Glauber dynamics of the Ising model with mixed couplings in a field on the two-leg ladder

Every site of the two-leg ladder (each site has 2 leg bonds and 1 rung bond) has a spin + or −. A configuration's weight has a factor 3/4 per leg bond with equal spins, 6 per rung bond with equal spins and 3 per +. At rate 1 each site is redrawn given the rest. Bound the generator's least nonzero decay rate Δ, for all large periodic systems whose length is a multiple of 6 cells.

All bounds and ranges are rounded outwards (lower limits down, upper ones up). The percentage width comes from the printed bounds.

Dobrushin's bound. A one-site difference between two coupled copies heals at rate 1. It spreads to a neighbour no faster than its influence, the total variation by which it changes that neighbour's law. So Δ ≥ 1 − Σ influence. Throughout, outside neighbours are treated as independent, even if shared or adjacent, which only adds cases. A site's law, as one neighbour (the partner) changes, with one row for each value of its odds:
other neighbours | odds +:− without the partner | P(+) if the partner is +, − | influence
leg bond:
leg +, rung + | 27:2 | 81/89, 18/19 | 63/1691
leg +, rung − | 3:8 | 9/41, 1/3 | 14/123
leg −, rung + | 24:1 | 18/19, 32/33 | 14/627
leg −, rung − | 2:3 | 1/3, 8/17 | 7/51
rung bond:
leg ++ | 27:16 | 81/89, 9/41 | 2520/3649
leg +− | 3:1 | 18/19, 1/3 | 35/57
leg −− | 16:3 | 32/33, 8/17 | 280/561
With the largest influences rounded up, 1 − (2·7/51 + 1·0.6907) gives Δ ≥ 0.0347.

Pairs. Minus the generator is a sum H of projectors hₓ = 1 − (conditional average over site x), which commute unless adjacent, so H² ≥ H + Σ{h,h′} over bonds. Also {h,h′} ≥ −c(h + h′), with c the two sites' maximal correlation given the rest. The largest distinct values:
bond | their odds without each other | joint weights | c²
leg | 2:3, 2:3 | [[4,8], [8,9]] | 28²/(12·17·12·17) = 49/2601
rung | 27:16, 27:16 | [[729,72], [72,256]] | 181440²/(801·328·801·328) = 0.477
So the largest c on each bond equals the largest influence, and this gains nothing on Dobrushin.

The coefficient of h may depend on the other sites, which h leaves alone. An exact check shows {h,h′} + ah + a′h′ ≥ 0 with these a, listed by the site's odds without its partner, for partner +, −:
leg bond: 27:2 → 0.04, 0.1; 3:8 → 0.05, 0.14; 24:1 → 0.03, 0.07; 2:3 → 0.07, 0.19
rung bond: 27:16 → 0.71, 0.68; 3:1 → 0.66, 0.58; 16:3 → 0.65, 0.41
Over its bonds, a site's a add up to 2·0.04 + 0.71 = 0.79 amid leg ++, rung +; 0.1 + 0.03 + 0.66 = 0.79 amid leg +−, rung +; 2·0.05 + 0.68 = 0.78 amid leg ++, rung −; 0.14 + 0.07 + 0.58 = 0.79 amid leg +−, rung −; 2·0.07 + 0.65 = 0.79 amid leg −−, rung +; 2·0.19 + 0.41 = 0.79 amid leg −−, rung −. The largest possible sum is 0.79, so Δ ≥ 0.21.

Clusters. A semidefinite program shares the products in H² among the bonds and the connected sets of k sites, so that each set's Σb{h,h′} + Σah is ≥ 0 for every boundary. Then Δ ≥ 1 − Σa, summed over the sets that contain a site.
k | shapes | boundary cases | Δ ≥ (each a constant) | Δ ≥ (each a depends on the neighbours) | unknowns in the latter | seconds
2 | 2 | 16 | 0.0348 | 0.226 | 14 | 0.02
3 | 2 | 60 | 0.151 | 0.2347 | 55 | 0.1
4 | 5 | 173 | 0.219 | 0.2388 | 125 | 2
5 | 6 | 482 | 0.225 | 0.2395 | 264 | 29
Without the positive products of non-neighbours, k = 5 gives 0.2388.

Upper bound. Δ ≤ ⟨H²⟩/⟨H⟩ for any test function. Take Σεₓuₓ, with u = 1, −1 on +, − and ε changing sign across leg bonds only. With dₓ = hₓuₓ, the ratio is 1 + 2Σ_bonds Re(ε*ε′)⟨dd′⟩/Σ_sites |ε|²⟨d²⟩. Each average lies between its extremes over all boundary conditions of a surrounding patch:
patch | ⟨d²⟩ | ⟨dd′⟩ leg | ⟨dd′⟩ rung | Δ ≤
6 sites (0.01 s) | 0.363 to 0.401 | 0.0108 to 0.0205 | −0.272 to −0.239 | 0.351
10 sites (0.02 s) | 0.368 to 0.374 | 0.0175 to 0.0191 | −0.248 to −0.243 | 0.257
14 sites (0.04 s) | 0.3719 to 0.3727 | 0.0177 to 0.018 | −0.2472 to −0.2465 | 0.2437
20 sites (0.6 s) | 0.37205 to 0.37215 | 0.017872 to 0.017878 | −0.24668 to −0.24662 | 0.2413
Per cell, the last is 1 + (−4·0.017872 − 2·0.24662)/(2·0.37215). So 0.2395 ≤ Δ ≤ 0.2413, a width of 0.75% of the upper bound.